The order of the low levels of CHeH⁷⁺ (line with spacings R and 2R, R = 0.8 bohr)

Two electrons move in the continuum around fixed nuclei: H, He and C lie on a line in that order, with spacings R and 2R, where R = 0.8. In atomic units Ĥ = h₁ + h₂ + 1/r₁₂, with h = −∇²/2 − 1/r_H − 2/r_He − 6/r_C. Energies omit the nuclear repulsion, 2/0.8 + 12/1.6 + 6/2.4 = 12.5. The point group is C∞v, of whose rotations about the z axis only multiples of 45° are used to sort the states. Levels are numbered 1¹Σ⁺, 2¹Σ⁺, … in each sector. How much of their order can be proved?

Bounds are rounded outwards (lower ones down, upper ones up). Gaps come from the printed numbers.

The states of h below −2.61 are counted by the eigenvalues above 1 of its Birman–Schwinger kernel. Expanding that in 1518 Sturmians, with a bound on the rest, shows that eigenvalue number 19 is at most 0.956, so there are only 18: 8×σ + 4×π + δ. Gaussian orbitals |i⟩ approximate those, and 3×π + 7×σ + δ more allow for correlation. Bounds on their residuals prove h ≥ Σ eᵢ|i⟩⟨i| − 2.61(1 − P), where P projects on all 33. These are the main ones used below, with their radius about the centre of charge, their mean inverse distance from each kind of centre (which shows where they sit) and their e:

orbital | √⟨r²⟩ | ⟨1/r_H⟩ | ⟨1/r_He⟩ | ⟨1/r_C⟩ | e
1σ | 0.683 | 0.42 | 0.63 | 6.00 | −19.673
2σ | 0.951 | 0.84 | 1.68 | 1.03 | −7.270
1π | 1.04 | 0.42 | 0.62 | 1.51 | −6.116
3σ | 1.35 | 0.43 | 0.60 | 1.50 | −5.791
4σ | 1.2 | 0.96 | 1.42 | 1.18 | −5.790
2π | 1.5 | 0.65 | 0.87 | 0.72 | −4.004
5σ | 1.9 | 0.93 | 0.93 | 0.59 | −3.703
1δ | 1.7 | 0.41 | 0.54 | 0.72 | −3.382
6σ | 1.9 | 0.91 | 0.74 | 0.74 | −3.304

Without repulsion a configuration has its bare energy, the sum of its e. A state with an electron outside P is only known to lie above −19.673 − 2.61 = −22.283, a ceiling on every bound from these orbitals. Bazley's projection restores part of the repulsion: by Cauchy–Schwarz, 1/r₁₂ is at least the operator that is (Q r₁₂ Q)⁻¹ on a set Q of configurations and 0 elsewhere, so that replacement lowers every level. Here Q holds all 1089 products, and the true Ĥ in the same space gives upper bounds (31 s). Each gap is relative to the level's distance below the one-electron ion at −19.668.

level | leading configuration (uncertified) | its bare energy | lower | upper | gap
1¹Σ⁺ | (1σ)² 99% | −19.673 − 19.673 = −39.346 | −36.015 | −35.734 | 1.7%
1³Σ⁺ | 1σ 2σ 95% | −19.673 − 7.270 = −26.943 | −26.101 | −26.091 | 0.16%
2¹Σ⁺ | 1σ 2σ 93% | −19.673 − 7.270 = −26.943 | −26.065 | −26.048 | 0.27%
2³Σ⁺ | 1σ 4σ 95% | −19.673 − 5.790 = −25.463 | −24.524 | −24.506 | 0.37%
1³Π | 1σ 1π 97% | −19.673 − 6.116 = −25.789 | −24.518 | −24.499 | 0.39%
1¹Π | 1σ 1π 95% | −19.673 − 6.116 = −25.789 | −24.410 | −24.369 | 0.87%
3¹Σ⁺ | 1σ 4σ 88% | −19.673 − 5.790 = −25.463 | −24.393 | −24.343 | 1.1%
3³Σ⁺ | 1σ 3σ 97% | −19.673 − 5.791 = −25.464 | −24.249 | −24.231 | 0.39%
4¹Σ⁺ | 1σ 3σ 93% | −19.673 − 5.791 = −25.464 | −24.113 | −24.065 | 1.1%
2³Π | 1σ 2π 96% | −19.673 − 4.004 = −23.677 | −23.011 | −22.981 | 0.91%
2¹Π | 1σ 2π 94% | −19.673 − 4.004 = −23.677 | −22.990 | −22.952 | 1.2%
4³Σ⁺ | 1σ 5σ 96% | −19.673 − 3.703 = −23.376 | −22.827 | −22.802 | 0.80%
5¹Σ⁺ | 1σ 5σ 95% | −19.673 − 3.703 = −23.376 | −22.820 | −22.793 | 0.86%
1³Δ | 1σ 1δ over 99% | −19.673 − 3.382 = −23.055 | −22.395 | −22.338 | 2.1%
1¹Δ | 1σ 1δ over 99% | −19.673 − 3.382 = −23.055 | −22.393 | −22.336 | 2.1%
5³Σ⁺ | 1σ 6σ 97% | −19.673 − 3.304 = −22.977 | −22.359 | −22.325 | 1.3%

The same calculation puts every other level at −22.303 or above, so exactly 5·1 + 3·2 + 5·3 + 3·6 = 44 states lie lower, counting each level's spin and spatial degeneracy. The proved order is 1¹Σ⁺ < 1³Σ⁺ < 2¹Σ⁺ < {2³Σ⁺, 1³Π} < {1¹Π, 3¹Σ⁺} < 3³Σ⁺ < 4¹Σ⁺ < {2³Π, 2¹Π} < {4³Σ⁺, 5¹Σ⁺} < {1³Δ, 1¹Δ, 5³Σ⁺}, with overlapping enclosures in braces. Repulsion puts 2³Σ⁺ below 1¹Π, although 1σ 4σ starts 0.326 above 1σ 1π.

Separate Temple–Lehmann bounds with correlated Gaussians narrow 1¹Σ⁺ to [−35.7439522, −35.7439388], 1³Σ⁺ to [−26.092698, −26.092166], 2¹Σ⁺ to [−26.0520, −26.0493], 1³Π to [−24.50397, −24.50124], 3¹Σ⁺ to [−24.3560, −24.3481] and 4¹Σ⁺ to [−24.0776, −24.0700]. That sharpens the order to 1¹Σ⁺ < 1³Σ⁺ < 2¹Σ⁺ < 2³Σ⁺ < 1³Π < 1¹Π < 3¹Σ⁺ < 3³Σ⁺ < 4¹Σ⁺ < {2³Π, 2¹Π} < {4³Σ⁺, 5¹Σ⁺} < {1³Δ, 1¹Δ, 5³Σ⁺}.

Where one configuration makes up at least half of both a triplet and a singlet of the same symmetry, the best of these enclosures test Hund's rule. The means are those of the pure configuration in each spin:

configuration | levels | ⟨r₁₂⟩ | ⟨1/r₁₂⟩ | singlet − triplet | lower level
1σ 2σ | 1³Σ⁺, 2¹Σ⁺ | 1.30, 1.29 | 0.929, 1.03 | [0.040166, 0.043398] | triplet
1σ 4σ | 2³Σ⁺, 3¹Σ⁺ | 1.40, 1.38 | 0.943, 1.12 | [0.1500, 0.1759] | triplet
1σ 1π | 1³Π, 1¹Π | 0.892, 0.847 | 1.36, 1.57 | [0.09124, 0.13497] | triplet
1σ 3σ | 3³Σ⁺, 4¹Σ⁺ | 0.979, 0.944 | 1.27, 1.50 | [0.1534, 0.1790] | triplet
1σ 2π | 2³Π, 2¹Π | 1.72, 1.71 | 0.703, 0.732 | [−0.009, 0.059] | undecided
1σ 5σ | 4³Σ⁺, 5¹Σ⁺ | 2.10, 2.10 | 0.588, 0.596 | [−0.018, 0.034] | undecided
1σ 1δ | 1³Δ, 1¹Δ | 1.61, 1.61 | 0.721, 0.725 | [−0.055, 0.059] | undecided